Checking a proposed bound for the Majorana–Hubbard model on a graph of six sites and six bonds

The γᵢ are Hermitian, with γᵢγⱼ + γⱼγᵢ = 2δᵢⱼ, and act on 8 states, of both fermion parities. A string is a Hermitian product such as iγ₁γ₂, and squares to 1. A bound on the lowest eigenvalue E₀ is claimed by adding the numbered lines. Is the proof sound, and is the claim true?
  (a) H = iγ₁γ₂ + iγ₂γ₃ + iγ₃γ₄ + iγ₃γ₅ + iγ₄γ₆ + iγ₅γ₆ − γ₃γ₄γ₅γ₆
    (1) iγ₃γ₄ + iγ₅γ₆ − γ₃γ₄γ₅γ₆ ≥ −1, as the strings commute, and their product keeps the three terms from all being negative
    (2) iγ₁γ₂ + iγ₂γ₃ + iγ₃γ₅ ≥ −√3, as these anticommute
    (3) iγ₄γ₆ ≥ −1
    Claim: E₀ ≥ −2 − √3
  (b) H = 2iγ₁γ₂ + 2iγ₂γ₃ + 2iγ₃γ₄ + 2iγ₃γ₅ + 2iγ₄γ₆ + 2iγ₅γ₆ + 3γ₃γ₄γ₅γ₆
    (1) 2iγ₃γ₅ + 2iγ₄γ₆ + 3γ₃γ₄γ₅γ₆ ≥ −3, as one term is frustrated
    (2) 2iγ₁γ₂ + 2iγ₂γ₃ + 2iγ₃γ₄ ≥ −2√3, as these anticommute
    (3) 2iγ₅γ₆ ≥ −2
    Claim: E₀ ≥ −5 − 2√3
  (c) H = iγ₁γ₂ + iγ₂γ₃ + iγ₃γ₄ + iγ₃γ₅ + iγ₄γ₆ + iγ₅γ₆ − 2γ₃γ₄γ₅γ₆
    (1) iγ₃γ₄ + iγ₅γ₆ − 2γ₃γ₄γ₅γ₆ ≥ −2, as one term is frustrated
    (2) iγ₁γ₂ ≥ −1
    (3) iγ₂γ₃ + iγ₃γ₅ ≥ −√2, as these anticommute
    (4) iγ₄γ₆ ≥ −1
    Claim: E₀ ≥ −4 − √2
  (d) H = iγ₁γ₂ + 3iγ₂γ₃ + 3iγ₃γ₄ + 3iγ₃γ₅ + 3iγ₄γ₆ + 3iγ₅γ₆ + γ₃γ₄γ₅γ₆
    (1) 3iγ₃γ₅ + 3iγ₄γ₆ + γ₃γ₄γ₅γ₆ ≥ −5, as one term is frustrated
    (2) iγ₁γ₂ + 3iγ₂γ₃ + 3iγ₃γ₄ ≥ −√19, as these anticommute
    (3) 3iγ₅γ₆ ≥ −3
    Claim: E₀ ≥ −8 − √19

Proved bounds are rounded outwards (lower ones down, upper ones up). Percentages come from the rounded numbers as printed.

(a) Line by line:
(1) (iγ₃γ₄)(iγ₅γ₆) = −γ₃γ₄γ₅γ₆, so when the first two terms are negative the third is positive. The cheapest term to give up leaves −1.
(2) iγ₁γ₂ and iγ₃γ₅ commute, and leave the cross term 2(iγ₁γ₂)(iγ₃γ₅) = −2γ₁γ₂γ₃γ₅. The square is 3 − 2γ₁γ₂γ₃γ₅, so the minimum is −√5, not −√3.
(3) (iγ₄γ₆)² = 1, so the minimum is −1.
The left sides add up to H. With line (2) corrected, the argument proves only E₀ ≥ −1 − √5 − 1 = −2 − √5 ≥ −4.2361, against the claimed −2 − √3 ≈ −3.7321.

For an upper bound, start from the state with iγ₁γ₂ = iγ₃γ₅ = iγ₄γ₆ = −1. With c = cos θ and s = sin θ, U = exp(iθG/2) has U†PU = cP + i·sPG if P anticommutes with G. Apply U for
  G = iγ₁γ₃, c₁ = 24/25, s₁ = −7/25
Only products of the fixed strings have nonzero means in the starting state, so ⟨iγ₁γ₂⟩ = ⟨iγ₃γ₅⟩ = −c₁ = −24/25, ⟨iγ₂γ₃⟩ = s₁ = −7/25, ⟨iγ₃γ₄⟩ = ⟨iγ₅γ₆⟩ = 0, ⟨iγ₄γ₆⟩ = −1, ⟨γ₃γ₄γ₅γ₆⟩ = c₁ = 24/25. This gives ⟨H⟩ = −24/25 − 7/25 − 24/25 − 1 − 24/25 = −4.16. That is below the claimed bound, so the claim is false.

Hence −4.2361 ≤ E₀ ≤ −4.16, a gap of 1.8% of the trial energy's depth below the spectrum's mean (at 0). Numerically (uncertified) E₀ ≈ −4.1815, so the lower bound has 72% of the slack.

(b) Line by line:
(1) (iγ₃γ₅)(iγ₄γ₆) = γ₃γ₄γ₅γ₆, so when the first two terms are negative the third is positive. The cheapest term to give up leaves −3.
(2) iγ₁γ₂ and iγ₃γ₄ commute, and leave the cross term 2(2iγ₁γ₂)(2iγ₃γ₄) = −8γ₁γ₂γ₃γ₄. The square is 12 − 8γ₁γ₂γ₃γ₄, so the minimum is −2√5, not −2√3.
(3) (2iγ₅γ₆)² = 4, so the minimum is −2.
The left sides add up to H. With line (2) corrected, the argument proves only E₀ ≥ −3 − 2√5 − 2 = −5 − 2√5 ≥ −9.4722, against the claimed −5 − 2√3 ≈ −8.4641.

For an upper bound, start from the state with iγ₁γ₂ = iγ₃γ₄ = iγ₅γ₆ = −1. Apply U for
  G = iγ₂γ₄, c₁ = 24/25, s₁ = 7/25
Then ⟨iγ₁γ₂⟩ = ⟨iγ₃γ₄⟩ = ⟨γ₃γ₄γ₅γ₆⟩ = −c₁ = −24/25, ⟨iγ₂γ₃⟩ = −s₁ = −7/25, ⟨iγ₃γ₅⟩ = ⟨iγ₄γ₆⟩ = 0, ⟨iγ₅γ₆⟩ = −1. This gives ⟨H⟩ = 2·(−24/25) + 2·(−7/25) + 2·(−24/25) + 2·(−1) + 3·(−24/25) = −9.28. That is below the claimed bound, so the claim is false.

Hence −9.4722 ≤ E₀ ≤ −9.28, a gap of 2.1% of the trial energy's depth below the spectrum's mean (at 0). Numerically E₀ ≈ −9.3043, so the lower bound has 87% of the slack.

(c) Line by line:
(1) (iγ₃γ₄)(iγ₅γ₆) = −γ₃γ₄γ₅γ₆, so when the first two terms are negative the third is positive. The cheapest term to give up leaves −2.
(2) (iγ₁γ₂)² = 1, so the minimum is −1.
(3) (iγ₂γ₃ + iγ₃γ₅)² = 2, so the minimum is −√2.
(4) (iγ₄γ₆)² = 1, so the minimum is −1.
The left sides add up to H. So the proof is sound, and E₀ ≥ −4 − √2 ≥ −5.4143.

For an upper bound, start from the state with iγ₁γ₂ = iγ₃γ₅ = iγ₄γ₆ = −1. Apply U for
  G = iγ₁γ₃, c₁ = 24/25, s₁ = −7/25
Then ⟨iγ₁γ₂⟩ = ⟨iγ₃γ₅⟩ = −c₁ = −24/25, ⟨iγ₂γ₃⟩ = s₁ = −7/25, ⟨iγ₃γ₄⟩ = ⟨iγ₅γ₆⟩ = 0, ⟨iγ₄γ₆⟩ = −1, ⟨γ₃γ₄γ₅γ₆⟩ = c₁ = 24/25. This gives ⟨H⟩ = −24/25 − 7/25 − 24/25 − 1 − 2·(24/25) = −5.12.

Hence −5.4143 ≤ E₀ ≤ −5.12, a gap of 5.7% of the trial energy's depth below the spectrum's mean (at 0). Numerically E₀ ≈ −5.1312, so the lower bound has 96% of the slack.

(d) Line by line:
(1) (iγ₃γ₅)(iγ₄γ₆) = γ₃γ₄γ₅γ₆, so when the first two terms are negative the third is positive. The cheapest term to give up leaves −5.
(2) iγ₁γ₂ and iγ₃γ₄ commute, and leave the cross term 2(iγ₁γ₂)(3iγ₃γ₄) = −6γ₁γ₂γ₃γ₄. The square is 19 − 6γ₁γ₂γ₃γ₄, so the minimum is −5, not −√19.
(3) (3iγ₅γ₆)² = 9, so the minimum is −3.
The left sides add up to H. With line (2) corrected, the argument proves only E₀ ≥ −5 − 5 − 3 = −13, against the claimed −8 − √19 ≈ −12.3589.

For an upper bound, start from the state with iγ₁γ₂ = iγ₄γ₆ = −1, iγ₃γ₅ = 1. Apply U in turn for
  G = iγ₄γ₅, c₁ = 3/5, s₁ = 4/5
  G = iγ₁γ₃, c₂ = 3/5, s₂ = −4/5
  G = iγ₃γ₆, c₃ = 15/17, s₃ = 8/17
Then ⟨iγ₁γ₂⟩ = ⟨γ₃γ₄γ₅γ₆⟩ = −c₂ = −3/5, ⟨iγ₂γ₃⟩ = s₂c₃ = −12/17, ⟨iγ₃γ₄⟩ = −s₁c₂c₃ − c₁s₃ = −12/17, ⟨iγ₃γ₅⟩ = c₁c₂c₃ − s₁s₃ = −1/17, ⟨iγ₄γ₆⟩ = −c₁c₃ + s₁c₂s₃ = −129/425, ⟨iγ₅γ₆⟩ = −s₁c₃ − c₁c₂s₃ = −372/425. This gives ⟨H⟩ = −3/5 + 3·(−12/17) + 3·(−12/17) + 3·(−1/17) + 3·(−129/425) + 3·(−372/425) − 3/5 = −3888/425 ≤ −9.1482. That does not contradict the claim.

On any set of mutually anticommuting strings P, Σ⟨P⟩² ≤ 1, because the operator Σ⟨P⟩P has the mean Σ⟨P⟩² and squares to that same number. These inequalities can be added with weights. The weighted sets
  1 × {iγ₁γ₂, iγ₂γ₃}
  4 × {iγ₂γ₃, iγ₃γ₄, iγ₃γ₅}
  4 × {iγ₄γ₆, iγ₅γ₆}
  1 × {iγ₂γ₃, γ₃γ₄γ₅γ₆}
add up to ⟨iγ₁γ₂⟩² + 6⟨iγ₂γ₃⟩² + 4⟨iγ₃γ₄⟩² + 4⟨iγ₃γ₅⟩² + 4⟨iγ₄γ₆⟩² + 4⟨iγ₅γ₆⟩² + ⟨γ₃γ₄γ₅γ₆⟩² ≤ 10. By Cauchy–Schwarz, with each squared coupling divided by its coefficient in that sum,
  ⟨H⟩² ≤ 10·(1 + 9/6 + 9/4 + 9/4 + 9/4 + 9/4 + 1) = 125,
so E₀ ≥ −5√5 ≥ −11.1804. The claim is true, though its proof was not sound.

Hence −11.1804 ≤ E₀ ≤ −9.1482, a gap of 22% of the trial energy's depth below the spectrum's mean (at 0). Numerically E₀ ≈ −9.1644, so the lower bound has over 99% of the slack.